Barta's bound for the Heisenberg model on an 11-site fragment of the honeycomb lattice

For 11 spins 1/2, H = Σ Sᵢ·Sⱼ over 10 bonds: 1–2, 1–3, 3–4, 4–5, 4–7, 5–8, 6–7, 6–10, 8–9, 10–11. Bound the lowest energy E with total Sᶻ = 1/2, and the step from E to the lowest energy with Sᶻ = 3/2.

Bounds are rounded outwards (lower ones down, upper ones up) unless marked “about”. Errors and the step's range come from the printed bounds.

Rotating the sublattice {1,4,6,8,11} by π about z (Marshall) makes every exchange element −1/2, so E ≥ min Hψ/ψ for any ψ > 0 on the 462 configurations with 5 spins down. By Lieb–Mattis the ground state has spin (6 − 5)/2 = 1/2, so E is its energy. If a counts antiparallel bonds, ψ = 1 has Hψ/ψ = 2.5 − a. As a is at most 10 and averages 10×2×5×6/(11×10) = 60/11, −7.5 ≤ E ≤ −2.954.

Take ψ = tᵃ with t = 1.4. Exchanging an antiparallel bond's spins adds −½t^(the change in a) to the diagonal energy. The worst configuration at each a:
a | configurations | down spins of the worst | Hψ/ψ
10 | 1 | {1,4,6,8,11} | −2.5 − ½(3t⁻¹ + 4t⁻² + 3t⁻³) ≥ −5.139
9 | 8 | {2,3,7,8,10} | −2 − ½(1 + 5t⁻¹ + 3t⁻²) ≥ −5.052
8 | 34 | {1,4,7,8,11} | −1.5 − ½(t² + t + 4t⁻¹ + 2t⁻²) ≥ −5.119
7 | 74 | {2,4,7,8,11} | −1 − ½(t² + 3t + 2t⁻¹ + t⁻²) ≥ −5.050
6 | 108 | {1,3,6,8,10} | −0.5 − ½(t³ + t² + 2t + 1 + t⁻¹) ≥ −5.110
5 | 110 | {2,4,5,7,11} | −½(t³ + 2t² + 2t) ≥ −4.732
4 | 82 | {3,4,5,10,11} | 0.5 − ½(t³ + 3t²) ≥ −3.812
3 | 32 | {1,3,4,6,7} | 1 − ½(t³ + t² + t) ≥ −2.052
2 | 13 | {1…5} | 1.5 − ½(t³ + t²) ≥ −0.852
So E ≥ −5.139. Raising t worsens the row a = 8, and lowering it a = 10. Numerically, those values of a hold 29% and 13% of the true state's weight.

For comparison, H is the sum of the stars of 1, 2 and 3 bonds around {1,4,6,8,11}, with the minima −(1 + 2)/4, −(2 + 2)/4 and −(3 + 2)/4, so E ≥ −0.75 − 3×1 − 1.25 = −5.

The eigenvector certifies −4.57831 ≤ E ≤ −4.57830. Barta's and Rayleigh's bounds, each optimized, with parameters counted after symmetry and errors relative to that upper end:
  tᵃ (1 parameter): −5.127 (12%) and −4.298 (6.1%)
  a factor per bond and site (14 parameters): −4.829 (5.5%) and −4.468 (2.4%)
  + pairs at distance 2 (21 parameters, 0.1 s): −4.771 (4.2%) and −4.546 (0.71%)
  + all pairs (33 parameters, 0.2 s): −4.651 (1.6%) and −4.5756 (0.059%)
Rayleigh's best t is about 1.762, and at its unrounded value Barta's bound is about −7.6.

With 4 spins down, such functions give [−4.16, −4.1093]. So by them alone the step lies between −4.16 + 4.5756 = 0.4156 and −4.1093 + 4.651 = 0.5417. That sector's eigenvector certifies [−4.11032, −4.11031], and the two eigenvectors narrow the difference to [0.46798, 0.468].